Borromean windows of AAABC and its parts, in Morse wells

Particles move in the three-dimensional continuum at zero total momentum, with H = Σkᵢpᵢ² + gΣxᵢⱼ v(rᵢⱼ), p = −i∇ and v(r) = exp(−2r) − exp(−r). Here k = ħ²/2m is 1/5 for A, 1 for B and 1/3 for C, and x is 0.27 for AA, 1 for AB, 0.31 for AC and 0 for BC. Like particles are bosons. For AAA, AAB, AAC, ABC, AAAB, AAAC, AABC and AAABC, numbered as written, bound the critical g above which H has negative spectrum. Which can be bound while none of their parts is?

Bounds are rounded outwards (lower ones down, upper ones up), which can only narrow a proved window. The table's ratios come from the printed bounds, and are also rounded outwards.

Counting nodes at zero energy shows that p² + gv first binds at g₀ ∈ [1.8283, 1.8284]. So a pair binds at g₀(kᵢ + kⱼ)/x, which is in [2.708, 2.709] for AA, [2.193, 2.195] for AB and [3.145, 3.146] for AC.
If the kinetic energy T is at least Σaᵢⱼpᵢⱼ², with each pᵢⱼ conjugate to rᵢⱼ, then H ≥ 0 for g ≤ g₀ min(a/x). The naive shares (kᵢ + kⱼ)/(number of bodies − 1) drop each pair's overall motion, and Hall and Post's (kᵢ + kⱼ)(mᵢ + mⱼ)/Σm do not. Better still, take a simplex with squared edges Dᵢⱼ, put (Dⱼₗ − Dᵢₗ)/2Dᵢⱼ of each spectator's pₗ into pᵢⱼ, match T whenever pᵢ = −pⱼ and the rest vanish, and tune D until a is nearly proportional to x. Shares and their equations are exact rationals, used unrounded, and decimals of a/x are rounded down. In the other direction, a trial state has negative energy above g = ⟨T⟩/⟨−Σxv⟩.

AAA. For AA, the naive a/x = 20/27 gives 1.354, and Hall and Post's 0.9876 gives 1.805. A Gaussian with ⟨r²⟩ ≈ 19.4 has ⟨T⟩ ≤ 0.09264 and ⟨Σxv⟩ ≤ −0.03456, so its energy is negative from g = 2.681.

AAB. For AA and AB, the naive a/x = (20/27, 3/5) gives 1.096, and Hall and Post's (1.346, 0.6545) gives 1.196. Edges D₁₂ = 17 and D₁₃ = 25 give p₁₂ = (p₁ − p₂)/2 and p₁₃ = (p₁ − p₃)/2 + (4/25)p₂. Matching needs
a₁₂ + 0.2312 a₁₃ = 0.4
(1/4) a₁₂ + 1.4356 a₁₃ = 1.2
so T ≈ 0.2154 p₁₂² + 0.7984 (p₁₃² + p₂₃²). Now a/x ≥ (0.7978, 0.7983), and nothing binds up to 1.458. A Gaussian with ⟨r²⟩ ≈ (14.6, 20.6) has ⟨T⟩ ≤ 0.2081 and ⟨Σxv⟩ ≤ −0.09581, so its energy is negative from g = 2.173.

AAC. For AA and AC, the naive a/x = (20/27, 0.8602) gives 1.354, and Hall and Post's (1.139, 1.058) gives 1.934. Edges D₁₂ = 19 and D₁₃ = 24 give p₁₂ = (p₁ − p₂)/2 and p₁₃ = (p₁ − p₃)/2 + (5/48)p₂. Matching needs
a₁₂ + 0.3134 a₁₃ ≈ 0.4
(1/4) a₁₂ + 1.3650 a₁₃ ≈ 0.5333
so T ≈ 0.2945 p₁₂² + 0.3368 (p₁₃² + p₂₃²). Now a/x ≥ (1.090, 1.086), and nothing binds up to 1.985. A Gaussian with ⟨r²⟩ ≈ (17.1, 20.8) has ⟨T⟩ ≤ 0.1116 and ⟨Σxv⟩ ≤ −0.03774, so its energy is negative from g = 2.958.

ABC. For AB and AC, the naive a/x = (3/5, 0.8602) gives 1.096, and Hall and Post's (4/5, 1.529) gives 1.462. Better, C's motion relative to AB has the kinetic coefficient 1/2, which its own pairs can share, and that holds them unbound up to g₀ × (1/2)/0.31 ≥ 2.948. So AB's bound, 2.193, applies to ABC too.

AAAB. For AA and AB, the naive a/x = (0.4938, 2/5) gives 0.731, and Hall and Post's (25/27, 9/20) gives 0.822. Edges D₁₂ = 17 and D₁₄ = 24 give p₁₂ = (p₁ − p₂)/2 and p₁₄ = (p₁ − p₄)/2 + (7/48)(p₂ + p₃). Matching needs
(3/2) a₁₂ + 0.2509 a₁₄ ≈ 0.4
(1/2) a₁₂ + 1.8342 a₁₄ ≈ 1.2
so T ≈ 0.1648 (p₁₂² + p₁₃² + p₂₃²) + 0.6093 (p₁₄² + p₂₄² + p₃₄²). Now a/x ≥ (0.6102, 0.6093), and nothing binds up to 1.113. A Gaussian with ⟨r²⟩ ≈ (15.6, 21.1) has ⟨T⟩ ≤ 0.2663 and ⟨Σxv⟩ ≤ −0.1604, so its energy is negative from g = 1.661.

AAAC. For AA and AC, the naive a/x = (0.4938, 0.5734) gives 0.902, and Hall and Post's (0.8230, 0.7646) gives 1.397. Edges D₁₂ = 19 and D₁₄ = 24 give p₁₂ = (p₁ − p₂)/2 and p₁₄ = (p₁ − p₄)/2 + (5/48)(p₂ + p₃). Matching needs
(3/2) a₁₂ + 0.3134 a₁₄ ≈ 0.4
(1/2) a₁₂ + 1.7300 a₁₄ ≈ 0.5333
so T ≈ 0.2153 (p₁₂² + p₁₃² + p₂₃²) + 0.2461 (p₁₄² + p₂₄² + p₃₄²). Now a/x ≥ (0.7972, 0.7937), and nothing binds up to 1.451. A Gaussian with ⟨r²⟩ ≈ (17.7, 21.5) has ⟨T⟩ ≤ 0.1595 and ⟨Σxv⟩ ≤ −0.07372, so its energy is negative from g = 2.164.

AABC. For AA, AB and AC, the naive a/x = (0.4938, 2/5, 0.5734) gives 0.731, and Hall and Post's (1.058, 18/35, 0.9831) gives 0.940. Edges D₁₂ = 20, D₁₃ = 30, D₁₄ = 72 and D₃₄ = 88 give p₁₂ = (p₁ − p₂)/2, p₁₃ = (p₁ − p₃)/2 + (1/6)p₂ + (4/15)p₄, p₁₄ = (p₁ − p₄)/2 + (13/36)p₂ + (29/72)p₃ and p₃₄ = (p₃ − p₄)/2 + (21/88)(p₁ + p₂). Matching needs
a₁₂ + (2/9) a₁₃ + 0.0386 a₁₄ ≈ 0.4
(1/4) a₁₂ + (13/9) a₁₃ + 0.0112 a₁₄ + 0.0683 a₃₄ ≈ 1.2
(1/4) a₁₂ + 0.0644 a₁₃ + 1.7415 a₁₄ + 0.5456 a₃₄ ≈ 0.5333
1.1756 a₁₃ + 1.6300 a₁₄ + a₃₄ ≈ 1.333
so T ≈ 0.2146 p₁₂² + 0.7916 (p₁₃² + p₂₃²) + 0.2451 (p₁₄² + p₂₄²) + 0.003236 p₃₄². Now a/x ≥ (0.7949, 0.7915, 0.7907), and nothing binds up to 1.445. A Gaussian with ⟨r²⟩ ≈ (13.2, 19.4, 30.2, 40.6) has ⟨T⟩ ≤ 0.2577 and ⟨Σxv⟩ ≤ −0.1187, so its energy is negative from g = 2.172.

AAABC. For AA, AB and AC, the naive a/x = (10/27, 3/10, 0.4301) gives 0.548, and Hall and Post's (0.7797, 0.3789, 0.7243) gives 0.692. Edges D₁₂ = 60, D₁₄ = 88, D₁₅ = 130 and D₄₅ = 171 give p₁₂ = (p₁ − p₂)/2, p₁₄ = (p₁ − p₄)/2 + (7/44)(p₂ + p₃) + (41/176)p₅, p₁₅ = (p₁ − p₅)/2 + (7/26)(p₂ + p₃) + (83/260)p₄ and p₄₅ = (p₄ − p₅)/2 + (7/57)(p₁ + p₂ + p₃). Matching needs
(3/2) a₁₂ + 0.2324 a₁₄ + 0.1065 a₁₅ ≈ 0.4
(1/2) a₁₂ + 1.8688 a₁₄ + 0.0377 a₁₅ + 0.1423 a₄₅ ≈ 1.2
(1/2) a₁₂ + 0.0822 a₁₄ + 2.1834 a₁₅ + 0.3879 a₄₅ ≈ 0.5333
1.6117 a₁₄ + 2.0134 a₁₅ + a₄₅ ≈ 1.333
so T ≈ 0.1614 (p₁₂² + p₁₃² + p₂₃²) + 0.5950 (p₁₄² + p₂₄² + p₃₄²) + 0.1843 (p₁₅² + p₂₅² + p₃₅²) + 0.003347 p₄₅². Now a/x ≥ (0.5977, 0.5949, 0.5945), and nothing binds up to 1.086. A Gaussian with ⟨r²⟩ ≈ (14.4, 20.4, 26.3, 35.5) has ⟨T⟩ ≤ 0.3205 and ⟨Σxv⟩ ≤ −0.1969, so its energy is negative from g = 1.628.

Sums of correlated Gaussians (their number and time in brackets) give upper bounds. A cluster also has negative spectrum once any part of it does, which gives the better upper bound 2.195 for ABC (from AB). The last column is the critical g relative to the g at which one of the cluster's pairs first binds, so it is at most 1.
cluster | critical g ≥ | ≤, small basis | ≤, large basis | ratio
AAA | 1.805 | 2.162 (8, 0.5 s) | 2.159 (32, 7.0 s) | [0.666, 0.798]
AAB | 1.458 | 1.757 (8, 0.2 s) | 1.748 (32, 2.5 s) | [0.664, 0.798]
AAC | 1.985 | 2.392 (8, 0.2 s) | 2.375 (32, 2.5 s) | [0.732, 0.878]
ABC | 2.193 | 2.202 (8, 0.2 s) | 2.197 (32, 1.1 s) | [0.999, 1.000]
AAAB | 1.113 | 1.424 (6, 0.4 s) | 1.416 (28, 9.7 s) | [0.507, 0.646]
AAAC | 1.451 | 1.863 (6, 0.4 s) | 1.848 (28, 11 s) | [0.535, 0.683]
AABC | 1.445 | 1.756 (10, 0.5 s) | 1.748 (48, 7.8 s) | [0.658, 0.798]
AAABC | 1.086 | 1.417 (6, 0.7 s) | 1.398 (28, 18 s) | [0.494, 0.638]
AAA is bound with no bound part for 2.159 < g ≤ 2.708. AAB is bound with no bound part for 1.748 < g ≤ 2.193. AAC is bound with no bound part for 2.375 < g ≤ 2.708. ABC has exactly the critical g of AB, and so no window. AAAB is bound with no bound part for 1.416 < g ≤ 1.458. AAAC has negative spectrum before any pair does, but AAA is only excluded up to 1.805, so which of them binds first is undecided. AABC has negative spectrum before any pair does, but AAB is only excluded up to 1.458, so which of them binds first is undecided. AAABC has negative spectrum before any pair does, but AAAB is only excluded up to 1.113, so which of them binds first is undecided.